Temple and Schur bounds for Fe₄ as a sulfide-bridged chain

Sites 1, 4 are Fe²⁺ (s = 2); sites 2, 3 are Fe³⁺ (s = 5/2). H = Σ J Sᵢ·Sⱼ over 3 bonds (model values, cm⁻¹):
J = 180 on 2–3
J = 130 on 3–4
J = 120 on 1–2
Bound E(S), the lowest energy of total spin S, and find the ground state's spin.

Bounds are rounded outwards (lower ones down, upper ones up), and the squared elements w and the terms of Schur's sum are rounded up. Errors and differences come from the printed numbers.

With S(…) summing spins, H is H₀ = 180 S(2,4)·S₃ plus V = 120 S₁·S₂ − 50 S₃·S₄. If S(2,4) and S(2,3,4) have spins a and b, H₀ has Kambe's levels ε = −90 a(a+1) + 90 b(b+1) − 787.5. Piece by piece,
  120 S₁·S₂ ≥ −120×2×(5/2 + 1) = −840
  −50 S₃·S₄ ≥ −50×(5/2)×2 = −250
So V ≥ −840 − 250 = −1090.

By Weyl, a sector's nth level is at least its nth ε − 1090; ρ is this bound for n = 2. Its first Kambe state has ⟨H⟩ = η ≥ E, where each bond of V adds J × projection factors × the dot product of the groups it joins. V's squared elements w to other states follow from 6j symbols, and only nonzero ones are listed. Temple gives E ≥ η − Σw/(ρ − η) if η < ρ. The Schur complement gives E ≥ L if L < ρ and Σ w/(ε − 1090 − L) ≤ η − L.

S = 0, 5 multiplets: (a, b) = (9/2, 2) at ε = −2475, (7/2, 2) at −1665, (5/2, 2) at −1035, (3/2, 2) at −585, …
  η = −2475 + 120×(55/54)×(−6) − 50×(4/9)×(−55/4) = −26125/9, between −2902.77778 and −2902.77777, and ρ = −2755.
  To (7/2, 2) at −1665: w = (120 − 50)²×125/81 < 7561.73
  Temple: E ≥ −2902.77778 − 7561.73/147.77777 ≥ −2953.95.
  Schur: L = −2943 works, as 7561.73/188 ≤ 40.22197 ≤ 40.22222.

S = 1, 13 multiplets: (a, b) = (9/2, 2) at ε = −2475, (7/2, 1) at −2025, (9/2, 3) at −1935, (7/2, 2) at −1665, …
  η = −2475 + 120×(55/54)×(−5) − 50×(4/9)×(−55/4) = −25025/9, between −2780.556 and −2780.555, and ρ = −3115.
  To (7/2, 1) at −2025: w = 120²×5/4 = 18000
  To (9/2, 3) at −1935: w = 120²×1375/1458 < 13581
  To (7/2, 2) at −1665: w = (5×120 − 6×50)²×125/2916 < 3859
  To (7/2, 3) at −1125: w = 120²×10/729 < 197.6
  Temple fails, as η ≥ ρ.
  Schur: L = −3175.84 works, as 18000/60.84 + 13581/150.84 + 3859/420.84 + 197.6/960.84 ≤ 295.858 + 90.036 + 9.17 + 0.206 = 395.27 ≤ 395.284.

S = 2, 18 multiplets: (a, b) = (9/2, 2) at ε = −2475, (7/2, 1) at −2025, (9/2, 3) at −1935, (7/2, 2) at −1665, …
  η = −2475 + 120×(55/54)×(−3) − 50×(4/9)×(−55/4) = −22825/9, between −2536.112 and −2536.111, and ρ = −3115.
  To (7/2, 1) at −2025: w = 120²×35/12 = 42000
  To (9/2, 3) at −1935: w = 120²×1375/567 < 34921
  To (7/2, 2) at −1665: w = (120 − 2×50)²×125/324 < 154.4
  To (7/2, 3) at −1125: w = 120²×20/567 < 508
  Temple fails, as η ≥ ρ.
  Schur: L = −3204 works, as 42000/89 + 34921/179 + 154.4/449 + 508/989 ≤ 471.911 + 195.09 + 0.344 + 0.514 = 667.859 ≤ 667.888.

S = 3, 20 multiplets: (a, b) = (9/2, 2) at ε = −2475, (7/2, 1) at −2025, (9/2, 3) at −1935, (7/2, 2) at −1665, …
  η = −2475 + 0 − 50×(4/9)×(−55/4) = −19525/9, between −2169.445 and −2169.444, and ρ = −3115.
  To (7/2, 1) at −2025: w = 120²×10/3 = 48000
  To (9/2, 3) at −1935: w = 120²×1375/378 < 52381
  To (7/2, 2) at −1665: w = 50²×125/81 < 3859
  To (7/2, 3) at −1125: w = 120²×10/189 < 762
  Temple fails, as η ≥ ρ.
  Schur: L = −3185.58 works, as 48000/70.58 + 52381/160.58 + 3859/430.58 + 762/970.58 ≤ 680.08 + 326.199 + 8.963 + 0.786 = 1016.028 ≤ 1016.135.

Diagonalization certifies −2910.6198 ≤ E(0) ≤ −2910.6197. Errors from that upper end, relative to η − E ≈ −2902.77777 + 2910.6197 = 7.84193, with Schur and Ritz keeping the lowest Kambe states exactly:
  Weyl: ≥ −3565 (8345%)
  Temple: ≥ −2953.95 (553%)
  1 state: ≥ −2943 (413%), ≤ −2902.77777 (100%)
  2 states: ≥ −2910.76 (1.8%), ≤ −2910.50 (1.5%)
  3 states: ≥ −2910.6209 (0.015%), ≤ −2910.6185 (0.015%)
Second-order perturbation theory, −2902.77777 − 7561.73/810 ≈ −2912.11, is too low by 19% of η − E.

For other spins Weyl gives E(4) ≥ −3565 from (9/2, 2), E(5) ≥ −3025 from (9/2, 3), E(6) ≥ −2305 from (9/2, 4), and no less for the rest. Schur improves that to E(4) ≥ −3062.42 and E(5) ≥ −2366.63. That leaves S = 0, 1, 2, 3 and 4 open. With every sector diagonalized, E(0) ≤ −2910.6197 and any other spin has E ≥ −2840.068, so 0 is lowest, by at least 70.5517 cm⁻¹.